Two qubits with ZZ coupling, and two modes with transverse and bond coupling

With Pauli matrices X, Y, Z and untruncated oscillators a and b, in units of a's quantum,
H = 1.5(Z₁ + Z₂) − 0.25Z₁Z₂ + a†a + b†b + 0.4(X₁ − X₂)(a + a†) + 0.3Z₁Z₂(b + b†).
Bound the ground energy E from below, by sums of squares and by constraints on the ground state's moments.

Bounds are rounded outwards (lower ones down, upper ones up). Gaps and percentages come from the printed numbers, unless stated otherwise.

H is real and commutes with Z₁Z₂(−1)^(a†a) and the relabelling (2 → 1, 1 → 2, a → −a). A Ritz state with up to 8 quanta gives E ≤ −3.41300107, which is S ≈ 0.163 below the uncoupled level at −3.250. Dropping the squares A†A with A = 0.4(X₁ − X₂) + a and A†A with A = 0.3Z₁Z₂ + b leaves −0.41 + 1.5(Z₁ + Z₂) + 0.32X₁X₂ − 0.25Z₁Z₂, so E ≥ −3.6771, a gap of 1.6 S.

Any other squares A†A may be dropped too, if what remains acts on the qubits alone. Letting A combine a, a†, b, b† and qubit operators of the same symmetry gives −3.4190, closing 98% of that gap. Further terms in A, the best pair first, with the runners-up in brackets:
X₁X₂a and X₁X₂a†: −3.4182, 98% closed (in their place, the pair with Z₁Z₂a would reach about −3.4182 and that with Y₁Y₂a −3.4183).
(i(Y₁Z₂a − Z₁Y₂a)) and (i(Y₁Z₂a† − Z₁Y₂a†)): −3.4159, 99% closed (in their place, the pair with (X₁a − X₂a) would reach about −3.4163 and that with Y₁Y₂a −3.4182).
Z₁Z₂b and Z₁Z₂b†: −3.4142, 99.5% closed (in their place, the pair with Y₁Y₂b would reach about −3.4151 and that with X₁X₂b −3.4151).
(X₁a − X₂a) and (X₁a† − X₂a†): −3.41329, 99.9% closed (in their place, the pair with X₁X₂b would reach about −3.41393 and that with Y₁Y₂b −3.41393).

Pruned and rounded, such a certificate is H = R + Σ Qᵢⱼvᵢ†vⱼ, with Q positive semidefinite and given by its lower triangle:
v = (X₁ − X₂, i(Y₁ − Y₂), a, a†),
Q = [0.449; −0.435, 0.431; 0.247, −0.157, 0.938; 0.153, −0.157, 0, 0.062].
v = (Z₁Z₂, b),
Q = [0.091; 0.3, 1].
Expanding reproduces H's terms with oscillators, here up to adjoints and relabelling:
X₁a: 0.247 + 0.153 = 0.4
Z₁Z₂b: 0.3
a†a: 0.938 + 0.062 = 1
b†b: 1
iY₁a: 0.157 − 0.157 = 0
What remains is R = −1.913 + 0.63(Z₁ + Z₂) + 0.898X₁X₂ + 0.862Y₁Y₂ − 0.25Z₁Z₂, whose lowest eigenvalue gives E ≥ −3.424. This short version closes 96% of the first gap.

Allowing every A that is linear in the oscillators is the same as minimizing ⟨H⟩ over moments of degree 2 with all ⟨A†A⟩ ≥ 0, and gives −3.4130071. An eigenstate also has ⟨[H, O]⟩ = 0, which that optimum violates. For example, with shares from unrounded bounds:
[H, X₁X₂b²] = 0.6Y₁Y₂b − 2X₁X₂b² + 3i(X₁Y₂b² + Y₁X₂b²) has the mean −0.0036. Imposed alone, it closes 3.5% of what is left.
A ground state has ⟨O†[H, O]⟩ ≥ 0 as well, since O cannot lower its energy. The cases that limit the fourth moments are
O = a²: ⟨0.8(X₁a†²a − X₂a†²a) + 2a†²a²⟩ ≤ 0.
O = ab: ⟨0.4(X₁a†b†b − X₂a†b†b) + 0.3Z₁Z₂a†b†a + 2a†b†ab⟩ ≤ 0.
O = b²: ⟨0.6Z₁Z₂b†²b + 2b†²b²⟩ ≤ 0.

In the table O runs over the products whose commutator fits the degree, and ⟨Oᵢ†[H, Oⱼ]⟩ is a positive matrix. A row keeps the bound from a subset of its constraints if that came out higher.
constraints | moments | lower bound | gap/S | time
degree 2: squares | 44 | −3.4130071 | 3.7e-5 | 10 ms
and [H, O] | 44 | −3.4130058 | 2.9e-5 | 10 ms
and O†[H, O] | 44 | −3.4130058 | 2.9e-5 | 30 ms
degree 4: squares alone | 189 | −3.4130071 | 3.7e-5 | 90 ms
and O†[H, O] for O = a², ab, b² | 189 | −3.41300152 | 2.8e-6 | 0.1 s
and [H, O] | 189 | −3.41300130 | 1.4e-6 | 0.1 s
and O†[H, O] | 189 | −3.41300113* | 3.7e-7 | 0.3 s
*Proved, but the solver was too inaccurate to tell whether these constraints give more.
Squares of degree 4 alone gain nothing, as their quartic terms cannot cancel. The solver's residuals are bounded with the ground state's ‖aᵏψ‖ ≤ 0.8ᵏ and ‖bᵏψ‖ ≤ 0.3ᵏ, which follow from taking those powers for O. Maximizing ⟨H⟩ under the last row's constraints gives E ≤ −3.4130010 with no trial state.

With ⟨H⟩ held below the Ritz bound, the sixth row encloses these moments of the equal mixture of ground states:
moment | first row's optimum (uncertified) | proved
⟨Z₁⟩ | −0.983 | [−0.9827, −0.9826]
⟨Z₁Z₂⟩ | 0.967 | [0.9666, 0.9667]
⟨X₁a⟩ | −0.100 | [−0.1004, −0.1003]
⟨Z₁Z₂b⟩ | −0.284 | [−0.2840, −0.2839]
⟨a²⟩ | 0.080 | [0.0802, 0.0803]
⟨a†a⟩ | 0.023 | [0.0232, 0.0233]
⟨b†b⟩ | 0.084 | [0.0843, 0.0844]